The one-dimensional soft-Coulomb model of [He–He–H–H]²⁺

Four electrons on a continuous line repel by w(r) = 1/√(r² + 0.25), in atomic units. Fixed nuclei of charges 2, 2, 1 and 1 at x = −4, 0, 1.5 and 4 attract each with v(x) = −2/√((x + 4)² + 0.25) − 2/√(x² + 0.25) − 1/√((x − 1.5)² + 0.25) − 1/√((x − 4)² + 0.25). E is the lowest singlet, and E′ the lowest triplet. Nuclear repulsion is not included.

Bounds, including those on v, orbital energies and Onsager's cost, are rounded outwards (lower ones down, upper ones up). Gaps and the percentage recovered come from the printed numbers.

Cutting the line at ±10 with Neumann conditions can only lower E, and v ≥ −0.691 outside. With one, two, three or four electrons out there, their repulsion dropped and the rest bounded as below, the energy is at least −10.200 − 0.691 = −10.891, −7.444 − 2 × 0.691 = −8.826, −4.192 − 3 × 0.691 = −6.265 or −4 × 0.691 = −2.764. So a lower bound for |x| < 10 holds on the whole line, up to −10.891.

At the nuclei, v(−4) = −4 − 2/√16.25 − 1/√30.5 − 1/√64.25 = −4.802, v(0) = −2/√16.25 − 4 − 1/√2.5 − 1/√16.25 = −5.377, v(1.5) = −2/√30.5 − 2/√2.5 − 2 − 1/√6.5 = −4.019 and v(4) = −2/√64.25 − 2/√16.25 − 1/√6.5 − 2 = −3.138. Inside the cuts, orbitals 1 to 5 have energies of at least −4.192, −3.501, −3.028, −2.405, −2.146. Dropping w gives E ≥ −2 × 4.192 − 2 × 3.501 = −15.386.

Onsager: w is positive definite, so the four electrons with countercharges 1.2, 1.2, 0.7 and 0.3 at −4, 0, 1.5 and 4 have energy ≥ 0, self-terms included. In place of their repulsion, v becomes −0.8/√((x + 4)² + 0.25) − 0.8/√(x² + 0.25) − 0.3/√((x − 1.5)² + 0.25) − 0.7/√((x − 4)² + 0.25), at a cost of ½(4 + 1.2² + 1.2² + 0.7² + 0.3²)w(0) + 0.84w(1.5) + 0.21w(2.5) + 1.8w(4) + 0.84w(5.5) + 0.36w(8) ≤ 8.718. The new levels inside the cuts give E ≥ −2 × 1.539 − 2 × 1.258 − 8.718 = −14.312, recovering 31% of w's effect (about 3.49).

A preliminary trial state gives E ≤ −11.86. Bazley's inequality w ≥ P[P(w + c)⁻¹P]⁻¹P − c holds for any projection P and shift c > 0. If P keeps the orbital products with energy under the cutoff −11.86 + 6c, all others stay at or above −11.86, and a finite matrix gives the bound. Projected singly, the pairs in the orbitals (1,1,2,2), even or odd under exchange, would trade means for harmonic means:
pair | number | ⟨w⟩ | 1/⟨1/(w + 0.1)⟩ − 0.1
(1,1) even | 1 | 1.308 | 1.115
(1,2) odd | 3 | 0.251 − 0.001 ≈ 0.250 | 0.242
(1,2) even | 1 | 0.251 + 0.001 ≈ 0.252 | 0.242
(2,2) even | 1 | 1.366 | 1.185
First order is about −15.386 + 1.308 + 3 × 0.250 + 0.252 + 1.366 ≈ −11.710. The cutoff −11.26 keeps 102 singlets and gives −11.987. The best trial state's main configurations in the first eight orbitals have these uncertified weights.
orbitals | energy | in that matrix's lowest state | in the best trial state
(1,1,2,2) | −2 × 4.192 − 2 × 3.501 = −15.386 | 0.8792 | 0.7996
(1,2,2,3) | −4.192 − 2 × 3.501 − 3.028 = −14.222 | 0.0649 | 0.0676
(1,1,2,4) | −2 × 4.192 − 3.501 − 2.405 = −14.290 | 0.0070 | 0.0377
(1,1,2,3) | −2 × 4.192 − 3.501 − 3.028 = −14.913 | 0.0068 | 0.0274
(1,2,2,4) | −4.192 − 2 × 3.501 − 2.405 = −13.599 | 0.0086 | 0.0104
(2,2,3,3) | −2 × 3.501 − 2 × 3.028 = −13.058 | 0.0083 | 0.0100
(1,1,2,5) | −2 × 4.192 − 3.501 − 2.146 = −14.031 | 0.0006 | 0.0064
all others | – | 0.0246 | 0.0409

Rayleigh–Ritz with walls at ±10 gives upper bounds, and gaps are relative to w's effect, 3.49.
c | cutoff | Neumann states | lower | upper | gap | time
0.1 | −11.26 | 102 | −11.99 | −11.87 | 3.4% | 80 ms
0.3 | −10.06 | 266 | −11.947 | −11.889 | 1.7% | 0.17 s
0.7 | −7.66 | 1163 | −11.919 | −11.895 | 0.69% | 1.0 s
At the fixed cutoff −10.06, c = 0.015 gives −11.968, c = 0.15 gives −11.956, c = 0.3 gives −11.947 and c = 0.33 gives only the omitted states' −10.06 − 6 × 0.33 = −12.04. Altogether −11.919 ≤ E ≤ −11.895.

The same method encloses the other state.
state | bound without w (inside the cuts) | main orbitals and weight | lower | upper | minus E
lowest triplet | −14.913 | (1,1,2,4), 59% | −11.881 | −11.865 | [0.014, 0.054]

Moving the four nuclei gives:
spacings | nuclear repulsion | that plus E | E′ − E
3, 0.5, 1.5 | 6.7099 | [−7.732, −7.706] | [0.110, 0.172]
3.5, 1, 2 | 4.8114 | [−8.185, −8.149] | [0.018, 0.083]
4, 1.5, 2.5 | 3.7572 | [−8.162, −8.137] | [0.014, 0.054]
4.5, 2, 3 | 3.0974 | [−8.103, −8.044] | [0, 0.099]
5.5, 3, 4 | 2.3097 | [−7.992, −7.926] | [0.010, 0.125]
So along this path the total has a local minimum between (3, 0.5, 1.5) and (4.5, 2, 3).